Flux 0 or π in the t–J model on a chain with four-rings and five sites per cell

Spin-½ electrons move on an infinite one-dimensional lattice with sites A, B, C, D and E in each cell, and the operators c are projected so that no site is doubly occupied. Each cell's bonds, with the far end's cell offset in brackets, are of two types:
  α: A–C, B–C, E–A(1), E–B(1)
  β: A–D, B–D, D–E, D–C(1)
Coordination numbers are 3 for A, B, C and E, and 4 for D.

  H = Σ_bonds [−t T_ij + J(S_i·S_j − (1/4) n_i n_j)],

with T_ij = Σ_σ (c†_iσ c_jσ + h.c.), n_i = n_i↑ + n_i↓ and S_i the spin at i. Here t = 1 and J = 1. In a second model t has the opposite sign on B–C and E–A(1), in every cell. Which has the lower ground-state energy per site e, at n = 1/10, 1/5, 2/5, 3/5 and 4/5 electrons per site?

Bounds are rounded outwards (lower ones down, upper ones up), and a tiny safety margin can shift even round values. Gaps come from the printed numbers.

Only the product of signs around a ring matters. The mean diagonal element of the k-th power of the matrix −t_ij sums closed walks of k steps. For k = 2 to 6 it is 3.2, 0, 25.6, 0 and 224 in the first model, and 3.2, 0, 12.8, 0 and 51.2 in the second, so rings of four sites tell them apart.

Lower bounds come from Anderson's argument. In a symmetry-averaged state equivalent terms have equal means, so one cell of H − μ Σ n_i has the same mean as any cluster operator h with the same total coefficient for each type of term. That mean is at least the lowest level of h over all particle numbers. The equivalent sites are A ~ B ~ C ~ E. In the second model the symmetries may change signs of c, so within a type a hopping on a reversed bond counts with a minus sign. The coefficients are optimized on the sites D0 E0 A1 B1 C1, and then on D0 E0 A1 B1 C1 D1 E1 A2 B2 C2, there with T_ij and S_i·S_j allowed on further pairs, in 5 s a point. Sites are named by position, so B1 is site B of cell 1. Upper bounds are from matrix-product states of bond dimension up to 56. The gap between the two is given relative to the energy that the upper bound gains over uncorrelated sites, filled at random.

For the first model at n = 2/5, with sites numbered from 1 as listed, the coefficients on five sites, at μ = −0.51, round to
  h = −4(T_23 + T_24 + T_35 + T_45)/4 − 4(T_12 + T_15)/2 + 4(S_2·S_3 + S_2·S_4 + S_3·S_5 + S_4·S_5)/4 + 4(S_1·S_2 + S_1·S_5)/2 − (n_2 n_3 + n_2 n_4 + n_3 n_5 + n_4 n_5)/4 − (n_1 n_2 + n_1 n_5)/2 + 2.57(n_2 + n_5)/2 − 0.53(n_3 + n_4)/2 + 0.51 n_1.
With 0, 1, 2, … electrons the lowest levels are about 0.00, −2.76, −4.644, −4.639, −3.68, −2.86. The proved minimum gives e ≥ [−4.6438 − 0.51 × 2]/5 ≥ −1.1328.

For the second, the coefficients on five sites, at μ = −1.94, round to
  h = 2(T_23 + T_45)/2 − 2(T_24 + T_35)/2 − 4(T_12 + T_15)/2 + 2(S_2·S_3 + S_4·S_5)/2 + 2(S_2·S_4 + S_3·S_5)/2 + 4(S_1·S_2 + S_1·S_5)/2 − 0.5(n_2 n_3 + n_4 n_5)/2 − 0.5(n_2 n_4 + n_3 n_5)/2 − (n_1 n_2 + n_1 n_5)/2 + 5.73(n_2 + n_5)/2 + 2.03(n_3 + n_4)/2 + 1.94 n_1.
The levels are about 0.00, −0.46, −0.727, −0.27, 1.61, 4.29. The proved minimum gives e ≥ [−0.7271 − 1.94 × 2]/5 ≥ −0.9215.

The table's other lower bounds, including all those on 10 sites, come from separate certificates that are not shown. Unless stated otherwise, what follows uses the better lower bound in each row.
n | model | lower bound, 5 sites | lower bound, 10 sites | upper bound | uncorrelated sites | gap
1/10 | first | −0.3237 | −0.3237 | −0.3140 | −0.0040 | 3.1%
1/10 | second | −0.2311 | −0.2079 | −0.2042 | −0.0040 | 1.8%
1/5 | first | −0.6473 | −0.6138 | −0.5876 | −0.0160 | 4.6%
1/5 | second | −0.4620 | −0.4156 | −0.4110 | −0.0160 | 1.2%
2/5 | first | −1.1328 | −0.9932 | −0.9655 | −0.0640 | 3.1%
2/5 | second | −0.9215 | −0.8003 | −0.7999 | −0.0640 | 0.054%
3/5 | first | −1.1431 | −1.0343 | −0.9924 | −0.1440 | 4.9%
3/5 | second | −1.1473 | −1.0225 | −1.0182 | −0.1440 | 0.49%
4/5 | first | −1.1131 | −1.0359 | −1.0113 | −0.2560 | 3.3%
4/5 | second | −1.2056 | −1.0864 | −1.0803 | −0.2560 | 0.74%

The second energy minus the first lies, at
  n = 1/10: between −0.2079 + 0.3140 = 0.1061 and −0.2042 + 0.3237 = 0.1195, so the first model is lower.
  n = 1/5: between −0.4156 + 0.5876 = 0.172 and −0.4110 + 0.6138 = 0.2028, so the first model is lower.
  n = 2/5: between −0.8003 + 0.9655 = 0.1652 and −0.7999 + 0.9932 = 0.1933, so the first model is lower.
  n = 3/5: between −1.0225 + 0.9924 = −0.0301 and −1.0182 + 1.0343 = 0.0161, so these bounds do not decide. The trial energies differ by −0.0258.
  n = 4/5: between −1.0864 + 1.0113 = −0.0751 and −1.0803 + 1.0359 = −0.0444, so the second model is lower.
The 5-site bounds already decide n = 1/10, 1/5 and 2/5. By continuity the two energies cross between n = 2/5 and 4/5.